Temple's bound with a proved gap for a C₇H₇ radical with one pentagon in the Hubbard model

The molecule is C₇H₇, with the SMILES [CH2]C1=CC=CC1=C. Its seven carbons, numbered in that order, have one π orbital each, and the seven bonds are 1–2–…–7 and 2–6. The Hamiltonian is H = −t Σ hᵢⱼ + U Σ nᵢ↑nᵢ↓, where hᵢⱼ = Σσ (c†ᵢσ cⱼσ + h.c.) hops along a bond. Here t = 1 and U = 1, so energies are in units of t.

With seven π electrons and total spin 1/2, this finite lattice model has 784 multiplets, with energies E₀ ≤ E₁ ≤ …. We bound E₀ from both sides, using only products of the Hamiltonian with vectors.

Bounds are rounded outwards: lower ones (including Temple's ρ) down, and upper ones (the mean energies) up. Differences and percentages come from the printed numbers.

Temple's inequality says that a state with mean energy m and variance σ² gives E₀ ≥ m − σ²/(ρ − m), provided that m < ρ ≤ E₁. It follows from ⟨(H − E₀)(H − ρ)⟩ ≥ 0. A Ritz value for E₁ is an upper bound, so it can't serve as ρ. But the repulsion is positive, so no level Eⱼ falls as U grows, and at U = 0 all are known. The Hückel levels are −2.2143, −1 (twice), 0, 0.5392, 1.6751 and 2. Listing their occupations from the lowest up, the free doublets begin:

level | occupations | energy
E₀ | 2221 | −8.4286
E₁ | 22201 | −7.8894
E₂–E₃ | 2122, 2212 | −7.4286
E₄–E₇ | 21211, 22111 | −6.8894
E₈ | 222001 | −6.7535
E₉ | 2220001 | −6.4286

The free E₁ gives ρ = −7.890, but at U = 1 the best trial state has m = −6.867716, which is above it. So start from E₉ ≥ −6.429 and raise U in steps, with the start and the steps planned from the numerical low spectrum up to the final U. Eⱼ ≥ x means that at most j levels lie below x, so finding i of them in a window under x leaves at most j − i below the window, there and at all larger U. Residuals verify each value to 10⁻⁴ (0.01 s in all, without the planning).

U | known | eigenvalues found below that | conclusion
0.15 | E₉ ≥ −6.429 | −6.4881, −6.6140, −6.6147, −6.6210, −6.6325 | E₄ ≥ −6.633
0.45 | E₄ ≥ −6.633 | −6.6678, −6.6824 | E₂ ≥ −6.683
0.75 | E₂ ≥ −6.683 | −6.6940 | E₁ ≥ −6.695

So ρ = −6.695 is valid at U = 1, whereas such a chain from E₄ or E₈ is estimated to end near −7.00 or −6.92. The trial states are Lanczos vectors grown from the free ground doublet, which has Σ⟨nᵢ↑nᵢ↓⟩ = 2×0.1798 + 2×0.2640 + 2×0.2711 + 0.2676 = 1.6974, and so m ≈ −8.4286 + 1×1.6974. The tridiagonal matrix begins with −6.73, −1.65, −0.94, 1.35, 1.85 on its diagonal and 0.76, 2.05, 3.07, 3.89 beside it. Lehmann's bound is Temple's for the vector of the same Krylov space that makes it highest. Widths are shares of the 0.137 that m gains in all.

Lanczos steps | m ≥ E₀ | σ² | ρ − m | Temple | width | Lehmann | width
0 | −6.7312 | 0.579 | 0.0362 | −22.8 | 11729% | −22.8 | 11729%
1 | −6.842 | 0.0887 | 0.147 | −7.45 | 444% | −7.38 | 393%
2 | −6.8600 | 0.0314 | 0.1650 | −7.06 | 146% | −7.00 | 102%
3 | −6.8649 | 0.0116 | 0.1699 | −6.934 | 50% | −6.910 | 33%
4 | −6.866 | 0.00413 | 0.171 | −6.891 | 18% | −6.883 | 12%
6 | −6.86759 | 0.000548 | 0.17259 | −6.8708 | 2.3% | −6.8697 | 1.5%
8 | −6.867698 | 0.000063 | 0.172698 | −6.86807 | 0.27% | −6.86793 | 0.17%
10 | −6.867716 | 0.0000173 | 0.172716 | −6.867817 | 0.074% | −6.867769 | 0.039%

Taking E₀ ≈ −6.867716, after two steps the upper bound is off by 0.0077 and Temple's by 0.19. The inequality allows the admixed states to sit at ρ, 0.173 above E₀, while their typical excitation energy σ²/(m − E₀) is 0.0314/0.0077 ≈ 4.1. The numerical E₁ ≈ −6.337 in place of ρ would narrow Temple's last bracket by a factor of 3.07. Temple's last bound is −6.867817, and Lehmann's best gives −6.867769 ≤ E₀ ≤ −6.867716. This doublet is nondegenerate, with the next at least 0.172716 higher.